Ising model on the simple cubic lattice, with J₁, W and h

The infinite simple cubic lattice consists of the integer points (x, y, z), with metric R² = x² + y² + z². Each site has a spin σ = ±1, and H = Σ J σᵢσⱼ + Σ W σᵢσⱼσₖ − Σ h σᵢ, counting each pair once, with couplings labelled by symmetry class. W acts on every image of the right triangle (0,0,0), (1,0,0), (0,1,0) (12 per site).

class | R² | example | pairs per site
1 | 1 | (0,0,0) to (1,0,0) | 3

Bound the ground-state energy per site, E₀, for (J₁, W, h) = (2, 1, 11), (5, −3, 1) and (4, 1, 1).

With spatial averages M = ⟨σ⟩, C = ⟨σᵢσⱼ⟩ and T = ⟨σᵢσⱼσₖ⟩, the energy per site is E = 3J₁C₁ + 12WT − hM. An inequality that holds in every state of a small cluster can be averaged over all the cluster's symmetry images. That makes it a linear constraint on these moments in any configuration, periodic or not. Below, a, b, c, … are the values on a cluster's sites, in order, and brackets give the classes of their pairs. Each step adds a constraint that the last optimum violates, and minimizes E again. The steps were picked from a wider search, with the final certificate known.

For (2, 1, 11), E = −11M + 6C₁ + 12T. Term by term, E ≥ −29 at the moments (M, C₁, T) = (1, −1, −1).
On the pair a (0,0,0), b (1,0,0) [in class 1], L₁ = ⟨(1−a)(1−b)⟩ = 1 − 2M + C₁ ≥ 0. It was −2 at the last optimum; now linear programming gives E ≥ −18 at (0, −1, −1).
On the right triangle a (0,0,0), b (1,0,0), c (0,1,0), add these lines, whose means follow the arrows:
  b + c → 2M
  ab + ac → 2C₁
  2abc → 2T
Over 2³ states the least sum is −2, so L₂ = 1 + M + C₁ + T ≥ 0. It was −1; now E ≥ −53/3 at (1/3, −1/3, −1).
On the square a (0,0,0), b (1,0,0), c (0,1,0), d (1,1,0), add:
  ab + ac + bd + cd → 4C₁
  2(abc + abd + acd + bcd) → 8T
Over 2⁴ states the least sum is −4, so L₃ = 1 + C₁ + 2T ≥ 0. It was −4/3; now E ≥ −17 at (1, 1, −1).
On the sites of L₂, add:
  −(b + c) → −2M
  −(ab + ac) → −2C₁
  2abc → 2T
Over 2³ states the least sum is −2, so L₄ = 1 − M − C₁ + T ≥ 0. It was −2; now E ≥ −23/2 at (1/2, 0, −1/2).
The certificate is E + 23/2 = (33/8)L₁ + (37/8)L₃ + (11/4)L₄, in which no term is negative. From above, a search of periodic cells suggests σ = −1 only at (0,0,0), with periods (1,1,1), (1,−1,1), (−1,1,1) (4-site cell). Per cell 6 of 12 pairs are antiparallel, which matches the optimum, so E₀ = −23/2.
Relative to the ordering energy (a uniformly random configuration’s energy minus this one’s), 23/2, the gap went 152%, 57%, 54%, 48%, 0, and dropping one constraint reopens it to 48% (L₁), 54% (L₃) or 48% (L₄). For general couplings the multipliers are (6J₁ − 12W + 3h)/8 on L₁, (6J₁ + 36W − h)/8 on L₃ and (12W + h − 6J₁)/4 on L₄. Varying h alone, the proof holds for 0 ≤ h ≤ 48. Above 48 the structure is beaten by σ = +1 everywhere, with moments (1, 1, 1).

For (5, −3, 1), E = −M + 15C₁ − 36T. With L₁ to L₄, E ≥ −51 at (0, −1, 1).
On the sites of L₂, add:
  −(b + c) → −2M
  ab + ac → 2C₁
  −2abc → −2T
Over 2³ states the least sum is −2, so L₅ = 1 − M + C₁ − T ≥ 0. It was −1; now E ≥ −50 at (−1, −1, 1).
On the sites of L₁, L₆ = ⟨(1+a)(1+b)⟩ = 1 + 2M + C₁ ≥ 0. It was −2; now E ≥ −122/3 at (−1/3, −1/3, 1).
On the sites of L₃, add:
  ab + ac + bd + cd → 4C₁
  −2(abc + abd + acd + bcd) → −8T
Over 2⁴ states the least sum is −4, so L₇ = 1 + C₁ − 2T ≥ 0. It was −4/3; now E ≥ −22 at (1, 1, 1).
The certificate is E + 22 = (1/2)L₁ + (29/2)L₇ + 7(1 − T). Take σ = +1 everywhere. Per cell 0 of 3 pairs are antiparallel, which matches the optimum, so E₀ = −22.
Relative to the ordering energy, 22, the gap went 132%, 127%, 85%, 0, and dropping one constraint reopens it to 85% (L₇). Dropping just L₁ costs nothing. As M = 1 − (1/2)L₁ + (1/2)L₇ − (1 − T), and M ≤ 1 always, any configuration within ε of E₀ has 1 − ε ≤ M ≤ 1.

For (4, 1, 1), E = −M + 12C₁ + 12T. With L₁ to L₇, E ≥ −12 at (0, −1, 0).
The certificate is E + 12 = (1/2)L₁ + 6L₃ + (11/2)(1 + C₁). Take σ = −1 only where x + y + z ≡ 0 mod 2 (2-site cell, rock-salt order). Per cell 6 of 6 pairs are antiparallel, which matches the optimum, so E₀ = −12.
Relative to the ordering energy, 12, dropping one constraint reopens the gap to 36% (L₃). Dropping just L₁ costs nothing. The simpler choice of σ = −1 everywhere has moments (−1, 1, −1), so the certificate's nonzero terms are L₁ = 4 and 1 + C₁ = 2, and it lies (1/2)·4 + (11/2)·2 = 13 above the lower bound.

The searches whose results were kept took 1 s.